Pairing of 20 active neutrons in the orbits above ¹⁰⁰Sn: quasi-spin bounds

Above a frozen core, the model keeps five levels (d5/2, g7/2, s1/2, d3/2, h11/2) at ε = 0, 0.2, 2.4, 2.6, 3 MeV, with room for Ω = 3, 4, 1, 2, 6 time-reversed pairs. All 20 neutrons are paired (seniority 0). With p_j pairs in level j, and S₊ = Σ S_j₊ creating a pair in any state,
H = 0.4 p₂ + 4.8 p₃ + 5.2 p₄ + 6 p₅ − G S₊S₋, G = 0.2 MeV.
Bound the lowest energy E in this sector.

Bounds are rounded outwards (lower ones down, upper ones up), and the terms that go into them to the safe side. Gaps come from the printed numbers, unless stated otherwise.

The levels are quasi-spins 3/2, 2, 1/2, 1, 3, with S_j₊S_j₋ = p_j(Ω_j − p_j + 1). The Fermi sea p = (3, 4, 1, 2, 0) gives E ≤ 16.8 − 0.2·(3·1 + 4·1 + 1·1 + 2·1) = 14.8. The total quasi-spin is ≤ 8, so its Casimir gives S₊S₋ ≤ 10·7 = 70 and E ≥ 16.8 − 0.2·70 = 2.8. The state φ that attains 70 fills each level to 5/8, and has energy (5/8)·52.8 − 14 ≤ 19.00.

Schur complement. The state φ draws 10 of 16 places without replacement, so its energy variance is (10·6/15)·[293.76/16 − (52.8/16)²] ≤ 29.88. Orthogonal to φ the quasi-spin is ≤ 7, so S₊S₋ ≤ 9·6 and H ≥ 16.8 − 0.2·54 = 6. The lower root of (19 − E)(6 − E) = 29.88 gives E ≥ 4.00.

Cauchy–Schwarz. Here the hole ordering S₊S₋ = S₋S₊ + 4 does better. With weights w = 0.1, 0.14, 0.13, 0.18, 0.45 of sum 1, S₋S₊ ≤ Σ S_j₋S_j₊/w_j, so H ≥ Σ f_j(p_j) − 0.8 with convex f_j:
f₁ = −(0.2/0.1)(p + 1)(3 − p), increments −2.00, 2.00, 6.00
f₂ = 0.4 p − (0.2/0.14)(p + 1)(4 − p), increments −2.46, 0.40, 3.26, 6.11
f₃ = 4.8 p − (0.2/0.13)(p + 1)(1 − p), increments 6.34
f₄ = 5.2 p − (0.2/0.18)(p + 1)(2 − p), increments 5.20, 7.42
f₅ = 6 p − (0.2/0.45)(p + 1)(6 − p), increments 4.22, 5.11, 6.00, 6.89, 7.78, 8.67
The 10 smallest increments end at 6.00 (next: 6.11) and give p = (3, 3, 0, 1, 3), so E ≥ 0 − 4.515 − 1.539 + 2.977 + 12.666 − 0.8 ≥ 8.78.

Barta. No off-diagonal element of H is positive, so E is at least the least local energy Hψ/ψ of any ψ > 0. With the amplitude Π x_j^p_j on each placement of the 10 pairs, Hψ/ψ = Σ 2ε_j p_j − G[10 + (Σ p_j/x_j)(Σ (Ω_j − p_j) x_j)]. For x = 1, 0.95, 0.409, 0.361, 0.245, the five lowest of the 91 fillings p and the highest are
(3, 4, 1, 2, 0): 16.8 − 0.2·(10 + 15.196·1.47) ≥ 10.33
(3, 4, 1, 0, 2): 18.4 − 0.2·(10 + 17.819·1.702) ≥ 10.33
(3, 4, 0, 0, 3): 19.6 − 0.2·(10 + 19.456·1.866) ≥ 10.33
(3, 4, 1, 1, 1): 17.6 − 0.2·(10 + 16.508·1.586) ≥ 10.36
(1, 0, 1, 2, 6): 51.2 − 0.2·(10 + 33.475·5.8) ≥ 10.36
(0, 4, 1, 2, 3): 34.8 − 0.2·(10 + 24.441·3.735) ≥ 14.54
So E ≥ 10.33.

Two-level pieces. Write H as a sum of four pieces, each with one step of the spectrum and a share of G, so that E is at least the sum of their minima. With q pairs above level k, a piece is tridiagonal in q, for two quasi-spins that Perron–Frobenius makes maximal.
k | piece | quasi-spins | q | lowest ≥
1 | 0.4 q − 0.002 S₊S₋ | 3/2, 13/2 | 7 to 10 | 2.694
2 | 4.4 q − 0.142 S₊S₋ | 7/2, 9/2 | 3 to 9 | 8.239
3 | 0.4 q − 0.016 S₊S₋ | 4, 4 | 2 to 8 | 0.306
4 | 0.8 q − 0.04 S₊S₋ | 5, 3 | 0 to 6 | −0.806
Piece 1 has diagonal (2.696, 3.096, 3.504, 3.92) and off-diagonal −0.002·(12, √180, √120). Shifted by −2.694, its pivots are 0.00200, 0.114, 0.804, 1.2 > 0.
Piece 2 has diagonal (9.224, 12.488, 16.32, 20.72, 25.688, 31.224, 37.328) and off-diagonal −0.142·(√168, √300, √360, √336, √240, √108). Shifted by −8.239, its pivots are 0.985, 0.810, 0.612, 0.611, 6.37, 22.2, 29 > 0.
Piece 3 has diagonal (0.448, 0.688, 0.992, 1.36, 1.792, 2.288, 2.848) and off-diagonal −0.016·(12, √280, √360, √360, √280, 12). Shifted by −0.306, its pivots are 0.142, 0.122, 0.100, 0.136, 0.807, 1.89, 2.5 > 0.
Summing all four, E ≥ 10.43.

The projected BCS state (S₁₊ + 0.93 S₂₊ + 0.27 S₃₊ + 0.23 S₄₊ + 0.16 S₅₊)¹⁰|0⟩/10! has a squared norm of about 0.00314, the t¹⁰ coefficient of (1 + t)³ (1 + 0.8649 t)⁴ (1 + 0.0729 t) (1 + 0.0529 t)² (1 + 0.0256 t)⁶. It has ⟨p⟩ ≈ 2.87, 3.80, 0.577, 0.975, 1.78 and, from unrounded values, Σ 2ε_j⟨p_j⟩ ≤ 20.0646 and ⟨S₊S₋⟩ ≥ 44.0555, so E ≤ 20.0646 − 0.2·44.0555 ≤ 11.254. Barta's least and greatest local energies Hψ/ψ for a converged ψ > 0 (91 components, 10 ms) give 11.243 ≤ E ≤ 11.244, with ⟨p⟩ ≈ 2.86, 3.79, 0.578, 0.960, 1.81. That upper bound is a gain of 3.556 MeV on the sea, of which this projected state misses 0.28%.

The column G = 0.2 gives the gap from each lower bound above to 11.244, as a share of that gain. The other two use their own gains, and retuned, unrounded bounds.
method | G = 0.05 | G = 0.2 | G = 0.8 | time
Casimir | 2471% | 237% | 41% | <1 ms
Schur | 3279% | 204% | 15% | <1 ms
Cauchy–Schwarz | 19% | 69% | 49% | 40 ms
Barta | 160% | 26% | 2.7% | 20 ms
two-level pieces | 328% | 23% | 0.96% | 60 ms